Handy–Bessis bounds for the double well x⁸ − 0.5x⁶ − x⁴ − x²

A particle on the whole line has H = ½p² + V, with V = x⁸ − 0.5x⁶ − x⁴ − x² and ħ = m = 1. V has local minima of −1.52 at x ≈ ±1.03; a local maximum of 0 at x = 0. Bound the lowest level, E₀.

Bounds, including derived ones, are rounded outwards (lower ones down, upper ones up). Widths come from the printed numbers.

The lowest state has no node, so μₜ = ∫xᵗψ dx are the moments of a positive measure. For a test function h, (H − E)h = R with
  R = −0.5h″ + (x⁸ − 0.5x⁶ − x⁴ − x² − E)h.
At E = E₀, ∫Rψ dx = 0. Taking h = xᵗ for even t gives
  μₜ₊₈ − 0.5μₜ₊₆ − μₜ₊₄ − μₜ₊₂ − Eμₜ − 0.5t(t − 1)μₜ₋₂ = 0
With μ₀ = 1, in terms of E, μ₂, μ₄ and μ₆,
  μ₈ = E + μ₂ + μ₄ + 0.5μ₆
  μ₁₀ = 1 + 0.5E + 0.5μ₂ + Eμ₂ + 1.5μ₄ + 1.25μ₆
  μ₁₂ = 0.5 + 1.25E + 7.25μ₂ + 0.5Eμ₂ + 1.75μ₄ + Eμ₄ + 2.125μ₆
  μ₁₄ = (20 + 34E + 82μ₂ + 20Eμ₂ + 294μ₄ + 8Eμ₄ + 45μ₆ + 16Eμ₆)/16
  μ₁₆ = (68 + 90E + 32E² + 330μ₂ + 100Eμ₂ + 398μ₄ + 72Eμ₄ + 1049μ₆ + 32Eμ₆)/32

Their Hankel matrix must be positive. For instance,
  μ₄μ₈ − μ₆² = Eμ₄ + μ₂μ₄ + μ₄² + 0.5μ₄μ₆ − μ₆² ≥ 0
  μ₆μ₁₀ − μ₈² = −E² − 2Eμ₂ − 2Eμ₄ + μ₆ − 0.5Eμ₆ − μ₂² − 2μ₂μ₄ − 0.5μ₂μ₆ + Eμ₂μ₆ − μ₄² + 0.5μ₄μ₆ + μ₆² ≥ 0
Where that fails, some h has R > 0, which the integral above forbids at E₀. At E = −0.3,
  h = x⁶ − 5x⁴ + 3x² + 10.5
  h″ = 30x⁴ − 60x² + 6
  R = x¹⁴ − 5.5x¹² + 4.5x¹⁰ + 13x⁸ − 2.95x⁶ − 30x⁴ + 20.4x² + 0.15
R is positive, with minimum 0.15 at x = 0. As h > 0 too, the local energy E + R/h exceeds E, and E₀ > −0.3 (Barta).
At E = 1,
  h = x⁶ − 20x⁴ + 140x² − 200
  h″ = 30x⁴ − 240x² + 280
  R = x¹⁴ − 20.5x¹² + 149x¹⁰ − 251x⁸ − 21x⁶ + 65x⁴ + 180x² + 60
R is positive, with minimum 14 at x ≈ ±1.32. Here h changes sign at x ≈ ±1.38. Kept only where h < 0, so that hR < 0, the test function is a trial state of energy below E, so E₀ < 1.
The table has the best bounds found as more moments are used, each with an exactly checked h. Diagonalization guides the search for E. The interval's width is relative to the first excitation energy, E₁ − E₀ ≈ 1.13.

moments up to | largest parity block | E₀ | width | seconds
x⁸ | 3 | ≥ −1.53 | — | 0.03
x¹⁰ | 3 | ≥ −1.53 | — | 0.03
x¹² | 4 | ≥ −1.29 | — | 0.03
x¹⁴ | 4 | [−0.19, 0.67] | 0.76 | 0.04
x¹⁶ | 5 | [−0.14, 0.31] | 0.40 | 0.03
x²⁰ | 6 | [0.003, 0.112] | 0.096 | 0.05
x²⁴ | 7 | [0.051, 0.072] | 0.019 | 0.05
x²⁸ | 8 | [0.0619, 0.0663] | 0.0039 | 0.07
x³² | 9 | [0.0622, 0.06320] | 8.8×10⁻⁴ | 0.08
x⁴⁰ | 11 | [0.063021, 0.063054] | 2.9×10⁻⁵ | 0.1

Any positive factor may multiply both the measure and the test function, which changes the recursion. With moments up to x²⁰, and factors scaled to the diagonalized state's size:

factor | E₀ | width
exp(−0.3x²) | [−0.03, 0.097] | 0.11
exp(−0.6x²) | [−0.02, 0.081] | 0.089
exp(−1.6x²) | [0.047, 0.14] | 0.082
exp(−0.15x⁴) | [0.026, 0.070] | 0.039
exp(−0.4x⁴) | [0.0621, 0.071] | 0.0079
exp(−x⁴) | [−78.12, 0.13] | 69

With the factor exp(−0.4x⁴),
  R = −0.5h″ + 1.6x³h′ + (x⁸ − 1.78x⁶ − x⁴ + 1.4x² − E)h
  μₜ₊₈ − 1.78μₜ₊₆ − μₜ₊₄ + 0.2(8t + 7)μₜ₊₂ − Eμₜ − 0.5t(t − 1)μₜ₋₂ = 0
At E = 0.05,
  h = x¹⁰ − 4.7x⁸ − 5x⁶ + 28x⁴ − 7x² + 134
  h′ = 10x⁹ − 37.6x⁷ − 30x⁵ + 112x³ − 14x
  h″ = 90x⁸ − 263.2x⁶ − 150x⁴ + 336x² − 14
  R = x¹⁸ − 6.48x¹⁶ + 2.366x¹⁴ + 59x¹² − 118.63x¹⁰ + 18.695x⁸ + 118.73x⁶ − 92.6x⁴ + 19.95x² + 0.3
R is positive, with minimum 0.30 at x = 0. Also h > 0, so E₀ > 0.05.
At E = 0.09,
  h = x⁶ − 2.5x⁴ + 0.9x² − 10.4
  h′ = 6x⁵ − 10x³ + 1.8x
  h″ = 30x⁴ − 30x² + 1.8
  R = x¹⁴ − 4.28x¹² + 4.35x¹⁰ + 1.498x⁸ − 1.978x⁶ − 0.235x⁴ + 0.359x² + 0.036
R is positive, with minimum 0.036 at x = 0. Here h changes sign at x ≈ ±1.80, so E₀ < 0.09.

moments up to | E₀ with this factor | width | seconds
x⁸ | ≥ −1.11 | — | 0.03
x¹⁰ | [−0.21, 0.49] | 0.62 | 0.03
x¹² | [−0.13, 0.46] | 0.52 | 0.03
x¹⁴ | [−0.13, 0.080] | 0.19 | 0.04
x¹⁶ | [0.017, 0.073] | 0.050 | 0.04
x²⁰ | [0.0621, 0.071] | 0.0079 | 0.05
x²⁴ | [0.0622, 0.06312] | 8.1×10⁻⁴ | 0.06
x²⁸ | [0.063028, 0.06311] | 7.3×10⁻⁵ | 0.06
x³² | [0.063038, 0.0630475] | 8.4×10⁻⁶ | 0.08
x⁴⁰ | [0.06304570, 0.06304578] | 7.1×10⁻⁸ | 0.1

Perturbation theory about the oscillator 5.12x², whose lowest state is exp(−1.6x²), multiplies that state by 1 + h₁ + h₂ + …, with
  h₁ = (15658137x² + 658800x⁴ − 486400x⁶ − 614400x⁸)/15728640
Its partial sums, of the terms as rounded, compare with the best bounds on E₀ as follows.

order | energy term | sum | (sum − nearer bound)/(E₁ − E₀)
0 and 1 | ≈ 0.604 | 0.604 | 0.48
2 | ≈ −0.294 | 0.310 | 0.22
3 | ≈ −0.103 | 0.207 | 0.13
4 | ≈ −0.758 | −0.551 | −0.54
5 | ≈ 22.372 | 21.821 | 19

Let E* be the lowest level for odd states. With test functions x exp(−0.4x⁴) h,
  R = −0.5h″ + (1.6x³ − x⁻¹)h′ + (x⁸ − 1.78x⁶ − x⁴ + 3x² − E)h
  μₜ₊₈ − 1.78μₜ₊₆ − μₜ₊₄ + 0.2(8t + 15)μₜ₊₂ − Eμₜ − 0.5t(t + 1)μₜ₋₂ = 0
  μ₈ = E − 3μ₂ + μ₄ + 1.78μ₆
  μ₁₀ = (7500 + 4450E − 13350μ₂ + 2500Eμ₂ − 11050μ₄ + 10421μ₆)/2500
  μ₁₂ = (667500 + 521050E − 313150μ₂ + 222500Eμ₂ − 858450μ₄ + 125000Eμ₄ − 25031μ₆)/125000
At E = 1.16,
  h = x⁸ − 8x⁶ + 18.3x⁴ − 21.6x² + 55
  h′ = 8x⁷ − 48x⁵ + 73.2x³ − 43.2x
  h″ = 56x⁶ − 240x⁴ + 219.6x² − 43.2
  R = x¹⁶ − 9.78x¹⁴ + 31.54x¹² − 30.374x¹⁰ − 26.812x⁸ + 69x⁶ − 42.148x⁴ + 7.056x² + 1
R is positive, with minimum 0.21 at x ≈ ±1.13. Also h > 0, so E* > 1.16.
At E = 1.3,
  h = x⁶ − 3x⁴ + 4.7x² − 13.6
  h′ = 6x⁵ − 12x³ + 9.4x
  h″ = 30x⁴ − 36x² + 9.4
  R = x¹⁴ − 4.78x¹² + 9.04x¹⁰ − 6.366x⁸ − 9.992x⁶ + 25.64x⁴ − 16.91x² + 3.58
R is positive, with minimum 0.10 at x ≈ ±0.703. Here h changes sign at x ≈ ±1.72, so E* < 1.3.
Moments up to x⁴⁰ put E* in [1.19528829, 1.19528843], and E* − E₀ in [1.13224251, 1.13224273].